Band minimum with Rashba spin–orbit coupling and a Zeeman term, in a rectangular lattice with plane group p2gg

A spin-½ particle in the infinite plane has H = p² + 0.5 p₁σy − 0.5 p₂σx + 0.05 σz + V, where p₁ and p₂ are the components of −i∇ along ∇x and across it (on the side of ∇y), and

V = 4 C₁ + 3 C₂
C₁ = sin 2x sin y
C₂ = cos 3x cos y

The coordinates are the phases bᵢ·r of the cell's reciprocal basis, so ∇² = ∂x² + 2∂y², with energies in units of ħ²b₁²/2m. Reciprocal vectors G = (h, j) have integer entries, and |G|² = h² + 2j². Bound its least energy E₁ over all Bloch vectors.

Bounds are rounded outwards (lower ones down, upper ones up), and squared distances are rounded up. Percentages come from the printed numbers.

Term by term V ≥ −(4×1 + 3×1) = −7, and subdividing the cell proves V ≥ v = −4.76. First bound E₀, the least energy of p² + V, whose eigenfunction is positive and so fully symmetric.

function | t = p² | mean square
f₁ = 1 | 0 | 1
f₂ = sin 2x sin y | 6 | 1/4
f₃ = cos 2y | 8 | 1/2
f₄ = sin x sin 2y | 9 | 1/4
f₅ = cos 3x cos y | 11 | 1/4
f₆ = cos 4x | 16 | 1/2
f₇ = cos 4x cos 2y | 24 | 1/4
f₈ = sin 5x sin 2y | 33 | 1/4

C₁f₁ = f₂
C₂f₁ = f₅
Vf₁ = 4 f₂ + 3 f₅
C₁f₂ = (1/4) f₁ − (1/4) f₃ − (1/4) f₆ + (1/4) f₇
C₂f₂ = −(1/4) f₄ + (1/4) f₈
Vf₂ = f₁ − f₃ − 0.75 f₄ − f₆ + f₇ + 0.75 f₈

Orthogonal to f₁ and f₂, p² + V ≥ t + v ≥ 3 − 4.76 = −1.76. So E = −1.761 is a lower bound if the Schur complement of p² + V − E on f₁ and f₂ is nonnegative. Each other function lowers that by at most the product of its couplings over t + v − E, which leaves [[a, b], [b, c]], with
a = 1.761 − 2.25/8.001 ≥ 1.4797
c = 1.94025 − 0.5/5.001 − 0.140625/6.001 − 0.5/13.001 − 0.25/21.001 − 0.140625/30.001 ≥ 1.7617
b = 1
As a > 0 and ac ≥ b², E₀ ≥ −1.761. From above, f₁ + u f₂ has energy (2 u + 1.5 u²)/(1 + 0.25 u²), and u = −0.61 gives E₀ ≤ −0.605. More functions give −0.82002 ≤ E₀ ≤ −0.82001.

Without V the least energy is min [p² − √(0.25 p² + 0.0025)] = −0.0725, so E₁ ≥ −4.8325. Multiplying the minimizing spinor plane wave by that eigenfunction gives E₁ ≤ E₀ − 0.0725 ≤ −0.8925. Completing squares, H = (p₁ + 0.25σy)² + (p₂ − 0.25σx)² − 0.125 + 0.05σz + V. A gauge field, even a matrix one, can't bring the kinetic energy below that of the spinor's modulus, so this diamagnetic inequality gives E₁ ≥ E₀ − 0.125 − 0.05 ≥ −0.9951. Or give a share s of p² to the spin terms and the rest to V, and add the two parts' least energies. These rows include the best of s = 0.1, 0.2, …, 0.9:

s | spin part ≥ | lattice part ≥ | E₁ ≥
0.2 | −0.3145 | −0.9957 | −1.3102
0.4 | −0.1603 | −1.2574 | −1.4177

V's symmetries, with the spin turned to match and time reversed for each reflection, leave 1/4 of the zone, a quadrilateral with corners Γ = (0, 0), X = (1/2, 0), Y = (0, 1/2) and S = (1/2, 1/2). Keep 366 spinor waves, and use H ≥ p² − 0.5 |p| − 4.81 on the rest, with |p| ≥ |G| − max |k|, in a Schur complement at energy 0.8, to get a lower matrix. Cut the domain into cells, and let μ be the lower matrix's least eigenvalue at k, which is at most the lowest band there. For any point c, μ − |k − c|² is concave in k, so its least value at the corners bounds the whole cell. With rounded entries, eight triangles give E₁ ≥ −0.9306:

corners | μ there | c | squared distance to c | least difference
Γ, (0, 1/4), (1/8, 1/8) | −0.8968, −0.8996, −0.9098 | (0, 0.13) | 0.0338, 0.0288, 0.0157 | −0.9306
Γ, (1/4, 0), (1/8, 1/8) | −0.8968, −0.9056, −0.9098 | (0.14, 0.05) | 0.0246, 0.0171, 0.0115 | −0.9227
(0, 1/4), Y, (1/4, 1/4) | −0.8996, −0.7342, −0.8780 | (0.08, 0.25) | 0.0064, 0.1314, 0.0289 | −0.9069
(1/8, 1/8), (0, 1/4), (1/4, 1/4) | −0.9098, −0.8996, −0.8780 | (0.08, 0.18) | 0.0081, 0.0162, 0.0387 | −0.9179
(1/8, 1/8), (1/4, 0), (1/4, 1/4) | −0.9098, −0.9056, −0.8780 | (0.24, 0.1) | 0.0145, 0.0201, 0.0451 | −0.9257
(1/4, 0), X, (1/4, 1/4) | −0.9056, −0.8569, −0.8780 | (0.28, 0.1) | 0.0209, 0.0684, 0.0459 | −0.9265
(1/4, 1/4), Y, S | −0.8780, −0.7342, −0.6168 | (0.22, 0.28) | 0.0027, 0.1452, 0.1752 | −0.8807
(1/4, 1/4), X, S | −0.8780, −0.8569, −0.6168 | (0.36, 0.14) | 0.0363, 0.0588, 0.2788 | −0.9157

Ritz's value at about (0, 0.157), found by the bisection below, gives E₁ ≤ −0.911652. The slack is the distance to the best upper bound, as a share of E₀ − E₁ ≈ 0.0916. Now bisect the worst cell repeatedly, each half keeping its parent's bound if that is better. Here the corner values and distances aren't rounded.

method | E₁ ≥ | slack | time
diamagnetic | −0.9951 | 91% | –
sharing, s = 0.2 | −1.3102 | 435% | –
two triangles | −0.9747 | 69% | 0.3 s
eight triangles | −0.9295 | 19% | 1.8 s
30 triangles | −0.9127 | 1.1% | 7.2 s
120 triangles | −0.911655 | 0.0033% | 33 s

So −0.911655 ≤ E₁ ≤ −0.911652. At Γ the band is at least −0.8968, so the minimum isn't there. The spin terms gain between 1.26 and 1.27 times what they do without V. At other couplings:

spin–orbit terms times | E₀ − E₁ | without V | a near-best k
0.5 | [0.0565, 0.0566] | 0.0500 | (0, 0)
1 | [0.0916, 0.0917] | 0.0725 | (0, 0.16)
1.5 | [0.1863, 0.1864] | 0.1451 | (0, 0.26)